Lower bounds from smaller clusters, for charges (−1, −1, −1, +2, +2) of masses (10, 3, 2, 1, 1) in a plane

Five point charges move in a continuous plane, with H = Σ pᵢ²/2mᵢ + Σᵢ<ⱼ qᵢqⱼ/rᵢⱼ and ħ = 1. Particles 1 to 5 have charges −1, −1, −1, +2, +2 and masses 10, 3, 2, 1, 1. E is the bottom of the spectrum, at zero total momentum, with identical particles symmetric in space. Labels such as 14 name groups of particles. Bound E by splitting H.

Bounds are rounded outwards (lower ones down, upper ones up), with each ν in the sums over pairs rounded down. Gaps, and percentages of them, come from the printed numbers.

If H is split into pieces, E is at least the sum of their ground energies. An attraction −g/r with kinetic energy νk²/2, where the momentum k is conjugate to the separation, has the ground energy −2g²/ν. An isolated pair has ν = 1/mᵢ + 1/mⱼ:
attracting pairs | g | ν | energy alone
14, 15 | 2 | 1.1 | −80/11
24, 25 | 2 | 4/3 | −6
34, 35 | 2 | 1.5 | −16/3

Drop the repulsions (12, 13, 23, 45) and divide each particle's kinetic energy equally among its attractions. Rounded down, the pairs get ν₁₄ = ν₁₅ = 0.3833; ν₂₄ = ν₂₅ = 0.5; ν₃₄ = ν₃₅ = 7/12, so E ≥ −2[2 × 4/0.3833 + 2 × 4/0.5 + 2 × 4/(7/12)] ≥ −101.172. Better, particle 1 gives 0.5 to 14 and 0.5 to 15; 2 gives 0.5 to 24 and 0.5 to 25; 3 gives 0.5 to 34 and 0.5 to 35; 4 gives 0.44 to 14, 0.32 to 24 and 0.24 to 34; 5 gives 0.44 to 15, 0.32 to 25 and 0.24 to 35. Then ν₁₄ = ν₁₅ = ν₃₄ = ν₃₅ = 0.49; ν₂₄ = ν₂₅ = 0.4866, and E ≥ −2[4 × 4/0.49 + 2 × 4/0.4866] ≥ −98.188.

At zero total momentum p₁ can be eliminated, and any combination Σcₙpₙ with cⱼ − cᵢ = 1 (and c₁ = 0) is conjugate to the separation of i and j. A semidefinite program picks
k₁₄ = 0.312p₂ + 0.32p₃ + p₄ + 0.187p₅, ν₁₄ = 0.664
k₁₅ = 0.312p₂ + 0.32p₃ + 0.187p₄ + p₅, ν₁₅ = 0.664
k₂₄ = −0.451p₂ + 0.026p₃ + 0.549p₄ − 0.099p₅, ν₂₄ = 0.744
k₂₅ = −0.451p₂ + 0.026p₃ − 0.099p₄ + 0.549p₅, ν₂₅ = 0.744
k₃₄ = 0.017p₂ − 0.536p₃ + 0.464p₄ − 0.09p₅, ν₃₄ = 0.804
k₃₅ = 0.017p₂ − 0.536p₃ − 0.09p₄ + 0.464p₅, ν₃₅ = 0.804
To three decimals, Σνk² is 0.432p₂² + 0.599p₃² + 1.098p₄² + 1.098p₅² + 0.201p₂·p₃ + 0.2p₂·p₄ + 0.2p₂·p₅ + 0.199p₃·p₄ + 0.199p₃·p₅ + 0.201p₄·p₅, and twice the kinetic energy is 0.433p₂² + 0.6p₃² + 1.1p₄² + 1.1p₅² + 0.2p₂·p₃ + 0.2p₂·p₄ + 0.2p₂·p₅ + 0.2p₃·p₄ + 0.2p₃·p₅ + 0.2p₄·p₅. Unrounded, the latter minus the former is positive semidefinite. So E ≥ −2[2 × 4/0.664 + 2 × 4/0.744 + 2 × 4/0.804] ≥ −65.503.

A triple can also keep part of a repulsion. Each takes a positive part of the kinetic form, which fixes its three ν (rounded here, with their shares of the isolated values; the rest of each is spent in triples that lack that pair). Its energy is at least inf (hφ)/φ for its Hamiltonian h and any φ > 0 (Barta). Here log φ is a polynomial of 255 terms in compactified distances, and Bernstein expansions verify the infimum. With optimized shares:
145: potential −1.1/r₁₄ − 1.1/r₁₅ + 1.4/r₄₅, with ν₁₄ = 0.4016 (37%), ν₁₅ = 0.4016 (37%), ν₄₅ = 0.2311 (12%). Its pair 14 alone would have −6.026, and the triple is above −6.1174.
245: potential −1.02/r₂₄ − 1.02/r₂₅ + 1.36/r₄₅, with ν₂₄ = 0.4584 (34%), ν₂₅ = 0.4584 (34%), ν₄₅ = 0.1074 (5.4%). Its pair 24 alone would have −4.539, and the triple is above −4.6164.
345: potential −0.96/r₃₄ − 0.96/r₃₅ + 1.24/r₄₅, with ν₃₄ = 0.5087 (34%), ν₃₅ = 0.5087 (34%), ν₄₅ = 0.0674 (3.4%). Its pair 34 alone would have −3.623, and the triple is above −3.8295.
124 (and likewise 125): potential −0.48/r₁₄ − 0.58/r₂₄ + 0.5/r₁₂, with ν₁₄ = 0.2543 (23%), ν₂₄ = 0.3402 (26%), ν₁₂ = 0.0192 (4.4%). Its pair 24 alone would have −1.978, and the triple is above −2.7805, by a smaller φ of 71 terms.
134 (and likewise 135): potential −0.42/r₁₄ − 0.58/r₃₄ + 0.5/r₁₃, with ν₁₄ = 0.2156 (20%), ν₃₄ = 0.3504 (23%), ν₁₃ = 0.0335 (5.6%). Its pair 34 alone would have −1.920, and the triple is above −2.2764.
234 (and likewise 235): potential −0.4/r₂₄ − 0.46/r₃₄ + 0.5/r₂₃, with ν₂₄ = 0.2106 (16%), ν₃₄ = 0.2591 (17%), ν₂₃ = 0.0250 (3.0%). Its pair 34 alone would have −1.633, and the triple is above −1.8176.
So E ≥ −6.1174 − 4.6164 − 3.8295 − 2 × 2.7805 − 2 × 2.2764 − 2 × 1.8176 ≥ −28.313.

From above, 300 correlated Gaussians give E ≤ −19.169, in ball arithmetic. Relative to that energy:
pieces | E ≥ | gap | seconds
pairs, equal shares | −101.172 | 428% | –
pairs, tuned shares | −98.188 | 412% | –
pairs, mixed momenta | −65.503 | 242% | 0.04
triples | −28.313 | 48% | 350
Thus −28.313 ≤ E ≤ −19.169, from the row for triples. Triples close 80% of the gap that pairs leave.

The rest is uncertified. The triples' own trial energies add up to −27.525, so up to about 8.6% of their gap comes from bounding them, and the rest from the splitting. With the repulsions dropped, the best triples would give about −61.9. In the Gaussian state the repulsion is 3.97 (12), 3.66 (13), 3.29 (23) and 11.3 (45), or 48% of the pairs' gap of 46.334. Each triple's mean in that state exceeds its bound. The last column is the loss, relative to |E|, of the best splitting without that triple and its copies.
triple | mean | excess, over all copies | loss without it
145 | −4.6949 | 1.4225 | 12%
245 | −3.2978 | 1.3186 | 12%
345 | −2.6512 | 1.1783 | 10%
124 (×2) | −1.7128 | 2.1354 | 19%
134 (×2) | −1.4847 | 1.5834 | 17%
234 (×2) | −1.0650 | 1.5052 | 14%

The relaxations' optimal ⟨1/r⟩, beside the Gaussian state's:
pairs | coupling | pairs' optimum | triples' optimum | Gaussians
12 | +1 | dropped | 3.1 | 3.97
13 | +1 | dropped | 2.8 | 3.66
14, 15 | −2 | 12.0 | 6.7 | 5.70
23 | +1 | dropped | 2.4 | 3.29
24, 25 | −2 | 10.8 | 5.8 | 4.95
34, 35 | −2 | 9.95 | 5.3 | 4.50
45 | +4 | dropped | 2.1 | 2.83